The order of the low levels of BHe⁵⁺ at R = 2 bohr

Two electrons move in the continuum around fixed nuclei: B and He are a distance R apart, where R = 2. In atomic units Ĥ = h₁ + h₂ + 1/r₁₂, with h = −∇²/2 − 5/r_B − 2/r_He. Energies omit the nuclear repulsion, 10/2 = 5. The point group is C∞v, of whose rotations about the z axis only multiples of 45° are used to sort the states. Levels are numbered 1¹Σ⁺, 2¹Σ⁺, … in each sector. How much of their order can be proved?

Bounds are rounded outwards (lower ones down, upper ones up). Gaps come from the printed numbers.

The states of h below −1.59 are counted by the eigenvalues above 1 of its Birman–Schwinger kernel. Expanding that in 1300 Sturmians, with a bound on the rest, shows that eigenvalue number 19 is at most 0.967, so there are only 18: 8×σ + 4×π + δ. Gaussian orbitals |i⟩ approximate those, and 3×π + 6×σ + δ more allow for correlation. Bounds on their residuals prove h ≥ Σ eᵢ|i⟩⟨i| − 1.59(1 − P), where P projects on all 32. These are the main ones used below, with their radius about the centre of charge, their mean inverse distance from each kind of centre (which shows where they sit) and their e:

orbital | √⟨r²⟩ | ⟨1/r_B⟩ | ⟨1/r_He⟩ | e
1σ | 0.665 | 5.00 | 0.50 | −13.506
2σ | 1.23 | 0.86 | 1.43 | −4.852
1π | 1.18 | 1.26 | 0.50 | −4.089
3σ | 1.52 | 1.28 | 0.39 | −3.889
4σ | 1.4 | 0.98 | 1.43 | −3.827
2π | 1.8 | 0.62 | 0.69 | −2.556
5σ | 2.3 | 0.55 | 0.55 | −2.290
1δ | 2.0 | 0.60 | 0.43 | −2.194

Without repulsion a configuration has its bare energy, the sum of its e. A state with an electron outside P is only known to lie above −13.506 − 1.59 = −15.096, a ceiling on every bound from these orbitals. Bazley's projection restores part of the repulsion: by Cauchy–Schwarz, 1/r₁₂ is at least the operator that is (Q r₁₂ Q)⁻¹ on a set Q of configurations and 0 elsewhere, so that replacement lowers every level. Here Q holds all 1024 products, and the true Ĥ in the same space gives upper bounds (8.6 s). Each gap is relative to the level's distance below the one-electron ion at −13.501.

level | leading configuration (uncertified) | its bare energy | lower | upper | gap
1¹Σ⁺ | (1σ)² 98% | −13.506 − 13.506 = −27.012 | −24.251 | −24.024 | 2.2%
1³Σ⁺ | 1σ 2σ 94% | −13.506 − 4.852 = −18.358 | −17.669 | −17.660 | 0.22%
2¹Σ⁺ | 1σ 2σ 91% | −13.506 − 4.852 = −18.358 | −17.645 | −17.630 | 0.36%
1³Π | 1σ 1π 96% | −13.506 − 4.089 = −17.595 | −16.545 | −16.528 | 0.56%
2³Σ⁺ | 1σ 4σ 64% | −13.506 − 3.827 = −17.333 | −16.537 | −16.517 | 0.66%
1¹Π | 1σ 1π 93% | −13.506 − 4.089 = −17.595 | −16.462 | −16.430 | 1.1%
3¹Σ⁺ | 1σ 4σ 70% | −13.506 − 3.827 = −17.333 | −16.414 | −16.363 | 1.8%
3³Σ⁺ | 1σ 3σ 66% | −13.506 − 3.889 = −17.395 | −16.370 | −16.350 | 0.70%
4¹Σ⁺ | 1σ 3σ 75% | −13.506 − 3.889 = −17.395 | −16.272 | −16.234 | 1.4%
2³Π | 1σ 2π 95% | −13.506 − 2.556 = −16.062 | −15.501 | −15.467 | 1.7%
2¹Π | 1σ 2π 93% | −13.506 − 2.556 = −16.062 | −15.484 | −15.444 | 2.1%
4³Σ⁺ | 1σ 5σ 93% | −13.506 − 2.290 = −15.796 | −15.327 | −15.305 | 1.2%
5¹Σ⁺ | 1σ 5σ 90% | −13.506 − 2.290 = −15.796 | −15.317 | −15.291 | 1.5%
1³Δ | 1σ 1δ over 99% | −13.506 − 2.194 = −15.700 | −15.155 | −15.102 | 3.3%
1¹Δ | 1σ 1δ over 99% | −13.506 − 2.194 = −15.700 | −15.153 | −15.101 | 3.3%

The same calculation puts every other level at −15.096 or above, so exactly 5·1 + 3·2 + 4·3 + 3·6 = 41 states lie lower, counting each level's spin and spatial degeneracy. The proved order is 1¹Σ⁺ < 1³Σ⁺ < 2¹Σ⁺ < {1³Π, 2³Σ⁺} < 1¹Π < {3¹Σ⁺, 3³Σ⁺} < 4¹Σ⁺ < {2³Π, 2¹Π} < {4³Σ⁺, 5¹Σ⁺} < {1³Δ, 1¹Δ}, with overlapping enclosures in braces. Repulsion puts 2³Σ⁺ below 1¹Π, although 1σ 4σ starts 0.262 above 1σ 1π.

Separate Temple–Lehmann bounds with correlated Gaussians narrow 1¹Σ⁺ to [−24.03361285, −24.03360394], 1³Σ⁺ to [−17.660747, −17.660474], 2¹Σ⁺ to [−17.6324, −17.6306], 1³Π to [−16.53303, −16.53068], 3¹Σ⁺ to [−16.3759, −16.3718] and 4¹Σ⁺ to [−16.2445, −16.2393]. That sharpens the order to 1¹Σ⁺ < 1³Σ⁺ < 2¹Σ⁺ < {2³Σ⁺, 1³Π} < 1¹Π < 3¹Σ⁺ < 3³Σ⁺ < 4¹Σ⁺ < {2³Π, 2¹Π} < {4³Σ⁺, 5¹Σ⁺} < {1³Δ, 1¹Δ}.

Where one configuration makes up at least half of both a triplet and a singlet of the same symmetry, the best of these enclosures test Hund's rule. The means are those of the pure configuration in each spin:

configuration | levels | ⟨r₁₂⟩ | ⟨1/r₁₂⟩ | singlet − triplet | lower level
1σ 2σ | 1³Σ⁺, 2¹Σ⁺ | 1.57, 1.55 | 0.771, 0.852 | [0.028074, 0.030147] | triplet
1σ 1π | 1³Π, 1¹Π | 1.07, 1.01 | 1.14, 1.31 | [0.06868, 0.10303] | triplet
1σ 4σ | 2³Σ⁺, 3¹Σ⁺ | 1.60, 1.57 | 0.840, 0.978 | [0.1411, 0.1652] | triplet
1σ 3σ | 3³Σ⁺, 4¹Σ⁺ | 1.15, 1.12 | 1.04, 1.25 | [0.1055, 0.1307] | triplet
1σ 2π | 2³Π, 2¹Π | 2.01, 2.00 | 0.599, 0.623 | [−0.017, 0.057] | undecided
1σ 5σ | 4³Σ⁺, 5¹Σ⁺ | 2.33, 2.33 | 0.519, 0.540 | [−0.012, 0.036] | undecided
1σ 1δ | 1³Δ, 1¹Δ | 1.93, 1.93 | 0.602, 0.605 | [−0.051, 0.054] | undecided